Rydberg blockade on a 16-site fragment of the simple cubic lattice, at detuning Δ = 4

Among 16 atoms, the blockaded pairs are 1–2, 1–4, 2–3, 2–6, 3–8, 4–6, 4–9, 5–6, 5–10, 6–7, 6–8, 6–11, 7–12, 8–13, 9–11, 9–14, 10–11, 11–12, 11–13, 11–15, 13–16, 14–15, 15–16. No such pair may be doubly excited. In units of half the Rabi frequency, H = −Σ σˣᵢ − Δk on the allowed configurations, where k counts excited atoms and Δ = 4. Bound the lowest energy E₀.

Bounds, including those on Hψ/ψ, ⟨k⟩ and the cliques' levels, are rounded outwards (lower ones down, upper ones up). Widths come from the printed bounds.

Keeping the blockade only inside the cliques {1,4}, {2,6}, {3,8}, {5,10}, {7,12}, {9,11}, {13,16}, {14,15} enlarges the space, which can only lower the energy. Each clique is then a superatom whose drive grows as √size, with lowest level −(4 + √(16 + 4×2))/2 > −4.45, so E₀ ≥ −8×4.45 = −35.6.

Off-diagonal elements are ≤ 0, so E₀ ≥ min Hψ/ψ for any ψ > 0 (Barta). The N(k) configurations with k excitations leave at most F(k) atoms free to be excited. Take ψ = 2.2ᵏ. Then Hψ/ψ (last column) is lowest for an excited set that leaves the most free:
k | N | such a set | its free atoms | F | −k/2.2 − 4k − 2.2F ≥
0 | 1 | {} | {1…16} | 16 | −35.2
1 | 16 | {1} | {3,5…16} | 13 | −33.06
2 | 97 | {1,3} | {5,6,7,9…16} | 11 | −33.11
3 | 294 | {1,3,5} | {7,9,11…16} | 8 | −30.97
4 | 483 | {1,3,5,7} | {9,11,13,14,15,16} | 6 | −31.02
5 | 424 | {1,3,6,10,12} | {9,13,14,15,16} | 5 | −33.28
6 | 178 | {1,3,6,9,10,12} | {13,15,16} | 3 | −33.33
7 | 28 | {1,3,6,9,10,12,13} | {15} | 1 | −33.39
8 | 2 | {1,3,6,9,10,12,13,15} | {} | 0 | −35.64
So this ψ gives E₀ ≥ −35.64. From above, ψ = 7.2ᵏ weights the rows by N×51.84ᵏ, mostly k = 6 (2.5%), k = 7 (20.7%) and k = 8 (76.6%). The unrounded weights give ⟨k⟩ ≥ 7.738, so E₀ ≤ −(4 + 2/7.2)⟨k⟩ ≤ −33.10.

Now let ψ be any function of k. Barta gives E₀ ≥ −34.25 if every ratio r(k) = ψ(k+1)/ψ(k) has F(k)r(k) ≤ 34.25 − 4k − k/r(k−1). Rounding each down:
  r(0) = 34.25/16 → 2.14
  r(1) = (34.25 − 4 − 1/2.14)/13 → 2.29
  r(2) = (34.25 − 8 − 2/2.29)/11 → 2.306
  r(3) = (34.25 − 12 − 3/2.306)/8 → 2.618
  r(4) = (34.25 − 16 − 4/2.618)/6 → 2.787
  r(5) = (34.25 − 20 − 5/2.787)/5 → 2.491
  r(6) = (34.25 − 24 − 6/2.491)/3 → 2.613
  r(7) = (34.25 − 28 − 7/2.613)/1 → 3.571
and finally 34.25 − 32 − 8/3.571 ≈ 0.0097 ≥ 0. This is a tridiagonal eigenproblem with squared off-diagonals (k+1)F(k) = 16, 26, 33, 32, 30, 30, 21, 8. Rayleigh's upper bound replaces F(k) by its mean (k+1)N(k+1)/N(k), giving 16, 2²×97/16 ≈ 24.3, 3²×294/97 ≈ 27.3, 4²×483/294 ≈ 26.3, 5²×424/483 ≈ 21.9, 6²×178/424 ≈ 15.1, 7²×28/178 ≈ 7.71, 8²×2/28 ≈ 4.57.

Barta's and Rayleigh's bounds, each optimized separately, with parameters counted after symmetry and widths relative to the 1.8911 that driving provably gains below −32:
  ψ(k), from the two tridiagonal eigenvalues (8 parameters): [−34.2446, −33.1087], 60%
  a factor per excited atom (5 parameters): [−35.5960, −33.5358], 109%
  × a function of k (12 parameters): [−34.2446, −33.5361], 37%
  × a factor per free atom (17 parameters, 0.1 s): [−33.9249, −33.8762], 2.6%
  × second-neighbour pair factors (26 parameters): [−33.9097, −33.8781], 1.7%
  eigenvector (all 1523 configurations): [−33.8912, −33.8911]

Eigenvectors also give E₀ ≥ −32.0035 at Δ = 3.75 and −35.7904 at 4.25. By concavity in Δ, the ground state's ⟨k⟩ lies between 4(33.8911 − 32.0035) = 7.5504 and 4(35.7904 − 33.8911) = 7.5972. So a measurement finds one of the 2 maximum independent sets with probability ≥ ⟨k⟩ − 7 ≥ 0.5504 (numerically 0.65).